Charge transfer with three strictly correlated electrons on 10 sites of a simple cubic lattice

A finite lattice model has three electrons, at most one per site. The sites are A (0,0,0), B (1,0,0), C (0,1,0), D (1,1,0), E (0,2,0), F (0,0,1), G (1,0,1), H (0,1,1), J (1,1,1), K (2,1,1). The softened Coulomb pair energy 500/√(r² + 4) is rounded to w = 224, 204, 189, 177, 167, 158 at squared distances r² = 1, 2, 3, 4, 5, 6. For 0 ≤ x ≤ 0.6 the mean occupations are ρ = A 0.4, B 0.5, C 0.6 − x, D 0.6 − x, E 0.3, F x, G 0.2, H 0.2, J 0.2, K x. A plan is a mixture of configurations (lists of occupied sites) with these means, and V(x) is the least mean repulsion of any plan.

The pair energies are
    B   C   D   E   F   G   H   J   K
A 224 224 204 177 224 204 204 189 158
B     204 224 167 204 224 189 204 189
C         224 224 204 189 224 204 167
D             204 189 204 204 224 204
E                 167 158 204 189 158
F                     224 224 204 167
G                         204 224 204
H                             224 177
J                                 224

Lower bounds. For a potential u on the sites, let c be the least of repulsion minus summed u over the 120 configurations. Averaging over a plan gives V(x) ≥ c + Σ u_i ρ_i(x), a line of slope u_F + u_K − u_C − u_D. Each u below is optimal at the stated x, and a configuration that attains c is in brackets.
1. At x = 0, u = (76, 81, 98, 98, 36, 46, 46, 63, 58, 0) has c = 568 − 193 = 375 (ABE) and Σuρ = 232.7 − 150x, so V ≥ 607.7 − 150x.
2. At x = 0.6, u = (57, 68, 46, 68, 0, 56, 67, 46, 74, 22) has c = 493 − 79 = 414 (AEK) and Σuρ = 162.6 − 36x, so V ≥ 576.6 − 36x.
3. Lines 1 and 2 cross at x ≈ 0.27, where u = (53, 63, 58, 73, 0, 42, 53, 48, 58, 5) has c = 549 − 116 = 433 (ACK) and Σuρ = 163.1 − 84x, so V ≥ 596.1 − 84x.
4. Lines 1 and 3 cross at x ≈ 0.18, where u = (70, 75, 82, 92, 26, 40, 46, 53, 58, 0) has c = 568 − 171 = 397 (ABE) and Σuρ = 209.1 − 134x, so V ≥ 606.1 − 134x.
5. Lines 2 and 3 cross at x ≈ 0.41, where u = (63, 79, 57, 79, 0, 58, 69, 53, 74, 22) has c = 617 − 216 = 401 (ABJ) and Σuρ = 185.5 − 56x, so V ≥ 586.5 − 56x.
6. Lines 3 and 5 cross at x ≈ 0.34, where u = (59, 75, 58, 79, 0, 53, 64, 53, 69, 17) has c = 612 − 202 = 410 (ADG) and Σuρ = 180.5 − 67x, so V ≥ 590.5 − 67x.
7. Lines 2 and 5 cross at x ≈ 0.50, where u = (63, 74, 52, 74, 0, 58, 69, 48, 74, 22) has c = 617 − 211 = 406 (ABJ) and Σuρ = 176 − 46x, so V ≥ 582 − 46x.
8. Lines 3 and 6 cross at x ≈ 0.33, where u = (54, 65, 58, 74, 0, 43, 54, 48, 59, 7) has c = 549 − 119 = 430 (ACK) and Σuρ = 165.5 − 82x, so V ≥ 595.5 − 82x.
9. Lines 5 and 6 cross at x ≈ 0.36, where u = (63, 79, 58, 79, 0, 57, 68, 53, 73, 21) has c = 617 − 215 = 402 (ABJ) and Σuρ = 185.7 − 59x, so V ≥ 587.7 − 59x.
10. Lines 2 and 7 cross at x = 0.54, where u = (61, 72, 50, 72, 0, 56, 67, 46, 74, 22) has c = 617 − 207 = 410 (ABJ) and Σuρ = 171 − 44x, so V ≥ 581 − 44x.

Upper bounds. At both ends, and wherever the highest line changes, a plan attains it:
x = 0: 0.2 ADE + 0.2 BCJ + 0.2 CDG + 0.1 ABE + 0.1 ADH + 0.1 BCD + 0.1 BCH costs 0.2·585 + 0.2·612 + 0.2·617 + 0.1·568 + 0.1·612 + 0.1·652 + 0.1·617 = 607.7.
Lines 1 and 4, x = 1.6/16 = 0.1: 0.2 BCJ + 0.2 CDG + 0.1 ABE + 0.1 ACK + 0.1 ADE + 0.1 ADH + 0.1 BDH + 0.1 BEF costs 0.2·612 + 0.2·617 + 0.1·568 + 0.1·549 + 0.1·585 + 0.1·612 + 0.1·617 + 0.1·538 = 592.7.
Lines 4 and 3, x = 10/50 = 0.2: 0.2 ACK + 0.2 BDH + 0.2 BEF + 0.1 ADJ + 0.1 AEG + 0.1 BCJ + 0.1 CDG costs 0.2·549 + 0.2·617 + 0.2·538 + 0.1·617 + 0.1·539 + 0.1·612 + 0.1·617 = 579.3.
Lines 3 and 8, x = 0.6/2 = 0.3: 0.2 BEF + 0.1 ACK + 0.1 ADG + 0.1 ADJ + 0.1 AHK + 0.1 BCJ + 0.1 BDH + 0.1 BEG + 0.1 CFK costs 0.2·538 + 0.1·549 + 0.1·612 + 0.1·617 + 0.1·539 + 0.1·612 + 0.1·617 + 0.1·549 + 0.1·538 = 570.9.
Lines 8 and 6, x = 5/15 = 1/3: 7/30 BEF + 1/6 AHK + 2/15 ADG + 0.1 ADJ + 0.1 BCJ + 0.1 CFK + 1/15 BCK + 1/15 BEG + 1/30 BDH costs (7/30)·538 + (1/6)·539 + (2/15)·612 + 0.1·617 + 0.1·612 + 0.1·538 + (1/15)·560 + (1/15)·549 + (1/30)·617 = 3409/6.
Lines 6 and 9, x = 2.8/8 = 0.35: 0.25 BEF + 0.15 ADG + 0.15 AHK + 0.1 ADJ + 0.1 BCJ + 0.1 CFK + 0.05 BCK + 0.05 BEG + 0.05 BHK costs 0.25·538 + 0.15·612 + 0.15·539 + 0.1·617 + 0.1·612 + 0.1·538 + 0.05·560 + 0.05·549 + 0.05·555 = 567.05.
Lines 9 and 5, x = 1.2/3 = 0.4: 0.2 BEF + 0.2 CFK + 0.1 ABJ + 0.1 ADG + 0.1 ADJ + 0.1 AHK + 0.1 BEG + 0.1 BHK costs 0.2·538 + 0.2·538 + 0.1·617 + 0.1·612 + 0.1·617 + 0.1·539 + 0.1·549 + 0.1·555 = 564.1.
Lines 5 and 7, x = 4.5/10 = 0.45: 0.2 AHK + 0.15 ABJ + 0.15 BEF + 0.15 BEG + 0.15 CFK + 0.1 DFK + 0.05 ADG + 0.05 BFJ costs 0.2·539 + 0.15·617 + 0.15·538 + 0.15·549 + 0.15·538 + 0.1·560 + 0.05·612 + 0.05·612 = 561.3.
Lines 7 and 10, x = 1/2 = 0.5: 0.2 AHK + 0.2 BEG + 0.1 ABJ + 0.1 AFK + 0.1 BEF + 0.1 BFJ + 0.1 CFK + 0.1 DFK costs 0.2·539 + 0.2·549 + 0.1·617 + 0.1·549 + 0.1·538 + 0.1·612 + 0.1·538 + 0.1·560 = 559.
Lines 10 and 2, x = 4.4/8 = 0.55: 0.2 AHK + 0.2 BEG + 0.2 BFJ + 0.15 AFK + 0.05 AEK + 0.05 BEF + 0.05 BFK + 0.05 CFK + 0.05 DFK costs 0.2·539 + 0.2·549 + 0.2·612 + 0.15·549 + 0.05·493 + 0.05·538 + 0.05·560 + 0.05·538 + 0.05·560 = 556.8.
x = 0.6: 0.2 AFK + 0.2 AHK + 0.2 BEG + 0.2 BFJ + 0.1 BFK + 0.1 EFK costs 0.2·549 + 0.2·539 + 0.2·549 + 0.2·612 + 0.1·560 + 0.1·492 = 555.
Mixing neighbouring plans attains it in between, so V is exact throughout. Its greatest sag below its end-to-end chord is 10.83, and relative to that the largest gap was 59% with 2 lines, 16% with 3 or 4, 4.2% with 5 or 6, 1.0% with 7 or 8 and 0.74% with 9.

At a kink two potentials are optimal, so their difference stops a combination of counts n from fluctuating:
x | slope | in every optimal plan
0.1 | −150 → −134 | 3n(GJK) − 2n(EH) − 5n(C) = −2, and also n(CEH) = 1
0.2 | −134 → −84 | 33n(G) + 31n(K) + 28n(F) + 26n(J) + 21n(H) + 14n(B) + 9n(A) + 7n(D) + 2n(C) = 42, and also n(ABCDE) = 2
0.3 | −84 → −82 | n(BK) − n(CEH) = 0
1/3 | −82 → −67 | 2n(CE) + n(ADH) = 2
0.35 | −67 → −59 | n(CDEH) = 1
0.4 | −59 → −56 | n(FGJK) − n(C) = 1
0.45 | −56 → −46 | n(BCDH) = 1
0.5 | −46 → −44 | n(EJK) = 1
0.55 | −44 → −36 | n(ABCD) = 1
For any bias b between −134 and −84, V(x) − bx is least at x = 0.2.